Lower bounds from spin-reflection positivity for a C₁₂H₁₀ hydrocarbon with one square and one hexagon in the Hubbard model

The molecule is C₁₂H₁₀, with the SMILES C=Cc1cc2c(cc1C=C)C=C2. Its 12 carbons, numbered in that order, have one π orbital each, and the 13 bonds are 1–2–…–10, 11–12, 3–8, 5–12 and 6–11. The Hamiltonian is H = −t Σ hᵢⱼ + U Σ nᵢ↑nᵢ↓, where hᵢⱼ = Σσ (c†ᵢσ cⱼσ + h.c.) hops along a bond. Here t = 1 and U = 8, so energies are in units of t.

E(M) is the lowest energy of this finite lattice model with 12 π electrons and Sᶻ = M, that is, with total spin at least M. We certify these energies and the spin gap.

Bounds are rounded outwards (lower ones down, upper ones up), unless marked ≈. Differences and percentages come from the printed numbers, and errors marked < are rounded up.

Atoms 1, 3, 5, 7, 9 and 11 form one sublattice, against six in the other, and we start from half the difference, M = 0. Exchange particles and holes for the down spins, with a sign on one sublattice. A state becomes a 924×924 matrix W, indexed by the occupations a of six up electrons and b of six down holes. H acts as L(W) = TW + WT + D∘W, where T is the spinless hopping, ∘ multiplies entries, and D(a, b) = 48 − 8a·b. The cross term is minus a Gram matrix.

Replacing a Hermitian W by |W| can't raise that term and changes no other, so some lowest state has W₀ ⪰ 0 (Lieb). If W ≻ 0 and L(W) ⪰ eW, then E(0) tr(W₀W) = tr(W₀L(W)) ≥ e tr(W₀W). This matrix form of Barta's bound needs only 924×924 factorizations for 853,776 amplitudes. The Hückel levels are ±2.432, ±1.892, ±1.432, ±0.892, ±0.783 and ±0.217. W = 1 has L(W) = 2T, so the lowest six give e ≈ 2×(−7.648) = −15.296. The best determinant found gives −3.16643 and a converged Lanczos vector −4.15651. Errors below are measured from the latter, as shares of the correlation energy between the two, 0.99008.

The matrix exp(−βT) is a projected spin-density-wave state, and multiplying its entries by exp(−gD), a Gutzwiller factor, keeps it positive. With tr W² = 1 and δ = 10⁻⁷ added to the diagonal, the largest e and the Rayleigh quotient bracket E(0) (a dash is below −100):

β | g = 0 | g = 0.05 | g = 0.1 | g = 0.2 | g = 0.3
0.1 | [−10.1, −2.2] | [−11.6, −1.6] | [−12.7, −1.1] | [−14.1, −0.5] | [−15, −0.2]
0.2 | [−6.1, −3.28] | [−8.5, −2.7] | [−10.5, −2.0] | [−13.0, −1.0] | [−15, −0.4]
0.3 | [−16, −3.33] | [−6.1, −3.34] | [−8.5, −2.7] | [−11.9, −1.4] | [−13.7, −0.7]
0.5 | [−61, −1.7] | [−13.2, −3.46] | [−5.7, −3.53] | [−10.0, −2.2] | [−12.7, −1.1]
1 | [–, 3.2] | [−41, −1.4] | [−11.5, −3.48] | [−7.7, −3.20] | [−11.1, −1.7]
2 | [–, 7.1] | [−66, 1.2] | [−24, −2.2] | [−10.5, −3.45] | [−10.9, −2.1]

The best lower bound here, at β = 0.5 and g = 0.1, errs by 156%, and the best upper bound, at the same point, by 63%. Lanczos vectors grown from W = 1 needn't be positive, so δ is tuned for their lower bounds.

steps | least eigenvalue of W | δ | E(0) ≥ | error | E(0) ≤ | error
4 | −0.004 | 0.03 | −6.59 | 246% | −3.470 | 69%
8 | −0.01 | 0.03 | −7.39 | 327% | −3.908 | 25%
12 | −0.007 | 0.03 | −9.77 | 567% | −4.066 | 9.1%
16 | −0.005 | 0.03 | −9.71 | 561% | −4.137 | 2.0%
24 | −5×10⁻⁴ | 0.003 | −7.26 | 313% | −4.15588 | 0.064%
32 | −8×10⁻⁵ | 3×10⁻⁴ | −5.12 | 97% | −4.15649 | 0.0020%
48 | 10⁻⁵ | 3×10⁻⁶ | −4.201 | 4.5% | −4.15651 | <0.002%

After 136 Lanczos steps, W's eigenvalues begin 0.372, 0.348, 0.216, 0.208 and 0.207. With δ = 10⁻⁹ it proves −4.15652 ≤ E(0) ≤ −4.15651, in 18 s. Other sectors go the same way.

M | size of W | free electrons | E(M) ≥ | E(M) ≤ | E(M) − E(M − 1)
0 | 924 | −15.296 | −4.1566 | −4.1565 | –
1 | 792 | −14.862 | −3.9442 | −3.9441 | [0.2123, 0.2125]
2 | 495 | −13.296 | −3.5567 | −3.5566 | [0.3874, 0.3876]
3 | 220 | −11.512 | −3.0167 | −3.0166 | [0.5399, 0.5401]
4 | 66 | −8.648 | −2.3066 | −2.3065 | [0.7100, 0.7102]
5 | 12 | −4.864 | −1.2242 | −1.2241 | [1.0823, 1.0825]
6 | 1 | 0.000 | 0.0000 | 0.0000 | [1.2241, 1.2242]

So the ground state is a singlet, and the lowest state of higher spin is 0.2123 to 0.2125 above it, against 0.434 for free electrons.